Order of two Bloch levels at Γ in a body-centred cubic lattice with space group Ia3̄d

A particle in the infinite continuum has H = −∇² + V, with

V = −1.5 C₁ + 1.5 C₂
C₁ = sin 2x cos y sin z + cyclic
C₂ = cos 4x cos 2y cos 2z + cyclic

Lengths are in units of a/2π and energies of (2πħ/a)²/2m, for a cube of side a. Reciprocal vectors G = (h, j, l) have integer entries with h + j + l even, and |G|² = h² + j² + l².

At Bloch vector k = (0, 0, 0), sector A is even under (x, y, z) → (−x, y, z + π), and odd under (−z + π/2, y + π/2, −x + 3π/2) and (x + π, −y, z). Sector B is odd under (−x, y, z + π), (y + π/2, x + π/2, z + π/2) and (x + π/2, z + π/2, y + π/2). Bound their lowest levels, E_A and E_B, and Δ = E_B − E_A. “+ cyclic” adds the two images, under x → y → z → x, of all the terms before it in its sum.

Bounds and percentage ranges are rounded outwards (lower limits down, upper ones up). Percentages, and bounds on Δ for this V, come from the printed numbers.

Term by term V ≥ −(1.5×3 + 1.5×3) = −9, and subdividing the cell proves V ≥ v = −2.51.

Sector A has symmetrized waves of kinetic energy 2, 4, 6, …, of which 15 are needed.

function | kinetic energy t | mean square
f₁ = sin x cos z | 2 | 1/4
f₂ = sin 2y | 4 | 1/2
f₃ = sin 2x sin y sin z + cos x cos y sin 2z | 6 | 1/4
f₄ = cos 2x sin 2y − sin 2y cos 2z | 8 | 1/2
f₅ = cos 2x sin 2y cos 2z | 12 | 1/8
f₆ = sin 3x cos 2y cos z + sin x cos 2y cos 3z | 14 | 1/4
f₇ = cos 3x cos y sin 2z − sin 2x sin y sin 3z | 14 | 1/4
f₈ = sin 2x sin 3y sin z − cos x cos 3y sin 2z | 14 | 1/4
f₉ = sin x cos 4y cos z | 18 | 1/8
f₁₀ = sin 3x cos 4y cos z − sin x cos 4y cos 3z | 26 | 1/4
f₁₁ = sin 5x cos 2y cos z − sin x cos 2y cos 5z | 30 | 1/4
f₁₂ = sin 3x cos 4y cos 3z | 34 | 1/8
f₁₃ = cos 4x sin 4y cos 2z + cos 2x sin 4y cos 4z | 36 | 1/4
f₁₄ = sin 5x cos 2y cos 3z + sin 3x cos 2y cos 5z | 38 | 1/4
f₁₅ = cos 2x sin 6y cos 2z | 44 | 1/8

C₁f₁ = (1/4) f₂ + (1/4) f₃ − (1/4) f₄ − (1/4) f₅ − (1/4) f₇
C₂f₁ = −(1/4) f₆ − (1/4) f₉ + (1/4) f₁₀ + (1/4) f₁₁ + (1/4) f₁₂ + (1/4) f₁₄
Vf₁ = −0.375 f₂ − 0.375 f₃ + 0.375 f₄ + 0.375 f₅ − 0.375 f₆ + 0.375 f₇ − 0.375 f₉ + 0.375 f₁₀ + 0.375 f₁₁ + 0.375 f₁₂ + 0.375 f₁₄
C₁f₂ = (1/2) f₁ + (1/2) f₃ + (1/2) f₈ − (1/2) f₉
C₂f₂ = −(1/2) f₅ + (1/2) f₁₃ + (1/2) f₁₅
Vf₂ = −0.75 f₁ − 0.75 f₃ − 0.75 f₅ − 0.75 f₈ + 0.75 f₉ + 0.75 f₁₃ + 0.75 f₁₅

So f₁ has energy θ = 2, and squared couplings (after normalization) w₂ = 0.375²×2 = 0.28125, w₃ = 0.375² = 0.140625, w₄ = 0.375²×2 = 0.28125, w₅ = 0.375²/2 = 0.0703125, w₆ = 0.375² = 0.140625, w₇ = 0.375² = 0.140625, w₉ = 0.375²/2 = 0.0703125, w₁₀ = 0.375² = 0.140625, w₁₁ = 0.375² = 0.140625, w₁₂ = 0.375²/2 = 0.0703125 and w₁₄ = 0.375² = 0.140625. Orthogonal to f₁ and f₂, H ≥ t + v ≥ 6 − 2.51 = 3.49. So E = 1.615 is a lower bound if the Schur complement of H − E on f₁ and f₂ is nonnegative. Each other function lowers that by at most the product of its couplings over t + v − E, which leaves 1/4 × [[a, b], [b, c]], with
a = 0.385 − 0.140625/1.875 − 0.28125/3.875 − 0.0703125/7.875 − 0.28125/9.875 − 0.0703125/13.875 − 0.140625/21.875 − 0.140625/25.875 − 0.0703125/29.875 − 0.140625/33.875 ≥ 0.1765
c = 4.77 − 0.5625/1.875 − 0.28125/7.875 − 0.5625/9.875 − 0.28125/13.875 − 0.5625/31.875 − 0.28125/39.875 ≥ 4.3323
|b| = |−0.75 − 0.28125/1.875 + 0.140625/7.875 + 0.140625/13.875| ≤ 0.8721
As a > 0 and ac ≥ b², E_A ≥ 1.615. From above, f₁ + u f₂ has energy (2 − 1.5 u + 8 u²)/(1 + 2 u²), and u = 0.18 gives E_A ≤ 1.869.

Sector B starts at t = 2, 10, 12, …, of which 14 are needed.

function | t | mean square
g₁ = sin(x + y) + sin(x − y) + cyclic | 2 | 3
g₂ = sin 3x cos y − cos 3x sin z + cyclic | 10 | 3/2
g₃ = sin 2x sin 2y sin 2z | 12 | 1/8
g₄ = cos 3x cos 2y sin z + sin 3x cos y cos 2z + cyclic | 14 | 3/4
g₅ = cos 4x sin y cos z + cyclic | 18 | 3/8
g₆ = sin 5x cos y + cos 5x sin z + cyclic | 26 | 3/2
g₇ = cos 4x sin 3y cos z − cos 4x sin y cos 3z + cyclic | 26 | 3/4
g₈ = cos 5x cos 2y sin z − sin 5x cos y cos 2z + cyclic | 30 | 3/4
g₉ = cos 4x sin 3y cos 3z + cyclic | 34 | 3/8
g₁₀ = sin 5x cos 3y cos 2z + cos 5x cos 2y sin 3z + cyclic | 38 | 3/4
g₁₁ = cos 5x cos 4y sin z + sin 5x cos y cos 4z + cyclic | 42 | 3/4
g₁₂ = cos 5x cos 4y sin 3z − sin 5x cos 3y cos 4z + cyclic | 50 | 3/4
g₁₃ = cos 7x cos 2y sin z + sin 7x cos y cos 2z + cyclic | 54 | 3/4
g₁₄ = sin 7x cos 3y cos 2z − cos 7x cos 2y sin 3z + cyclic | 62 | 3/4

C₁g₁ = (1/2) g₁ + (1/2) g₂ + (3/2) g₃ − (1/2) g₄
C₂g₁ = −(1/2) g₄ − (1/2) g₅ + (1/2) g₇ − (1/2) g₈ + (1/2) g₉ + (1/2) g₁₀
Vg₁ = −0.75 g₁ − 0.75 g₂ − 2.25 g₃ − 0.75 g₅ + 0.75 g₇ − 0.75 g₈ + 0.75 g₉ + 0.75 g₁₀
C₁g₂ = (1/4) g₁ + (3/2) g₃ + (1/4) g₄ − (1/2) g₅ − (1/4) g₆ − (1/4) g₇ − (1/4) g₈
C₂g₂ = (1/2) g₅ − (1/4) g₇ + (1/4) g₈ + (1/4) g₁₀ + (1/4) g₁₁ − (1/4) g₁₂ + (1/4) g₁₃ + (1/4) g₁₄
Vg₂ = −0.375 g₁ − 2.25 g₃ − 0.375 g₄ + 1.5 g₅ + 0.375 g₆ + 0.75 g₈ + 0.375 g₁₀ + 0.375 g₁₁ − 0.375 g₁₂ + 0.375 g₁₃ + 0.375 g₁₄

Here θ = 2 − 0.75 = 1.25, and w₂ = 0.75²/2 = 0.28125, w₃ = 2.25²/24 = 0.2109375, w₅ = 0.75²/8 = 0.0703125, w₇ = 0.75²/4 = 0.140625, w₈ = 0.75²/4 = 0.140625, w₉ = 0.75²/8 = 0.0703125 and w₁₀ = 0.75²/4 = 0.140625. Keeping g₁ and g₂, with E = 1.1672 below 12 − 2.51:
a = 0.0828 − 0.2109375/8.3228 − 0.0703125/14.3228 − 0.140625/22.3228 − 0.140625/26.3228 − 0.0703125/30.3228 − 0.140625/34.3228 ≥ 0.03448
c = 4.4164 − 0.2109375/8.3228 − (9/256)/10.3228 − 0.28125/14.3228 − 0.0703125/22.3228 − 0.140625/26.3228 − (9/256)/34.3228 − (9/256)/38.3228 − (9/256)/46.3228 − (9/256)/50.3228 − (9/256)/58.3228 ≥ 4.35551
|b| = |−0.375 − 0.2109375/8.3228 + 0.140625/14.3228 + 0.140625/26.3228 − 0.0703125/34.3228| ≤ 0.38724
As a > 0 and ac ≥ b², E_B ≥ 1.1672. From above, g₁ + u g₂ has energy (1.25 − 0.75 u + 5 u²)/(1 + 0.5 u²), and u = 0.085 gives E_B ≤ 1.2180.

So far −0.7018 ≤ Δ ≤ −0.397, which already puts B lower. Now let P project on a sector's n functions of least kinetic energy, listed above or not. Ritz's upper bound ignores the rest. Schur's lower bound keeps the couplings to them, but lowers V to −2.51 among them. Aronszajn's lowers W = V + 2.51 ≥ 0 to WP(PWP)⁻¹PW, and also bounds the second level, which Temple's inequality needs.

sector | n | Ritz (upper) | Schur | Aronszajn | Temple | (upper − best lower)/splitting | time
A | 1 | 2.00 | 1.09 | 1.20 | −7.54 | 145% | 3 ms
A | 3 | 1.81 | 1.69 | 1.69 | 1.30 | 22% | 5 ms
A | 9 | 1.744 | 1.724 | 1.724 | 1.511 | 3.6% | 5 ms
A | 20 | 1.738 | 1.724 | 1.724 | 1.570 | 2.5% | 7 ms
A | 44 | 1.725813 | 1.725734 | 1.725735 | 1.723967 | 0.014% | 14 ms
A | 99 | 1.7257411 | 1.7257383 | 1.7257383 | 1.7256322 | 0.00051% | 35 ms
B | 1 | 1.250 | 1.157 | 1.161 | 1.085 | 16% | 4 ms
B | 3 | 1.195 | 1.174 | 1.174 | 1.132 | 3.8% | 5 ms
B | 8 | 1.187 | 1.174 | 1.175 | 1.146 | 2.2% | 5 ms
B | 19 | 1.175793 | 1.175772 | 1.175772 | 1.175641 | 0.0038% | 6 ms
B | 42 | 1.1757747 | 1.1757734 | 1.1757734 | 1.1757612 | 0.00024% | 9 ms

Hence −0.5499677 ≤ Δ ≤ −0.5499636, and B is lower. Among all the levels at this k (uncertified), E_A is shared by bands 6 to 8 and E_B is band 2.

First-order perturbation theory gives Δ = −0.75. Second order gives 2 − 0.28125/2 − 0.140625/4 − 0.28125/6 − 0.0703125/10 − 0.28125/12 − 0.0703125/16 − 0.140625/24 − 0.140625/28 − 0.0703125/32 − 0.140625/36 ≈ 1.725495 for A, which is provably too low, by 0.044% to 0.045% of |Δ|. For B it gives 1.25 − 0.28125/8 − 0.2109375/10 − 0.0703125/16 − 0.140625/24 − 0.140625/28 − 0.0703125/32 − 0.140625/36 ≈ 1.172370, which is provably too low, by about 0.62% of |Δ|.

By Hellmann–Feynman, ⟨C⟩ is a level's slope in that term's amplitude. Every term has mean 0 in f₁. The means in the converged states are uncertified, and the last column is proved.

term | mean in state A | in g₁ | in state B | Δ without the term
C₁ | 0.32 | 1/2 | 0.57 | [−0.000001, 0.000001]
C₂ | −0.04 | 0 | −0.03 | [−0.563, −0.562]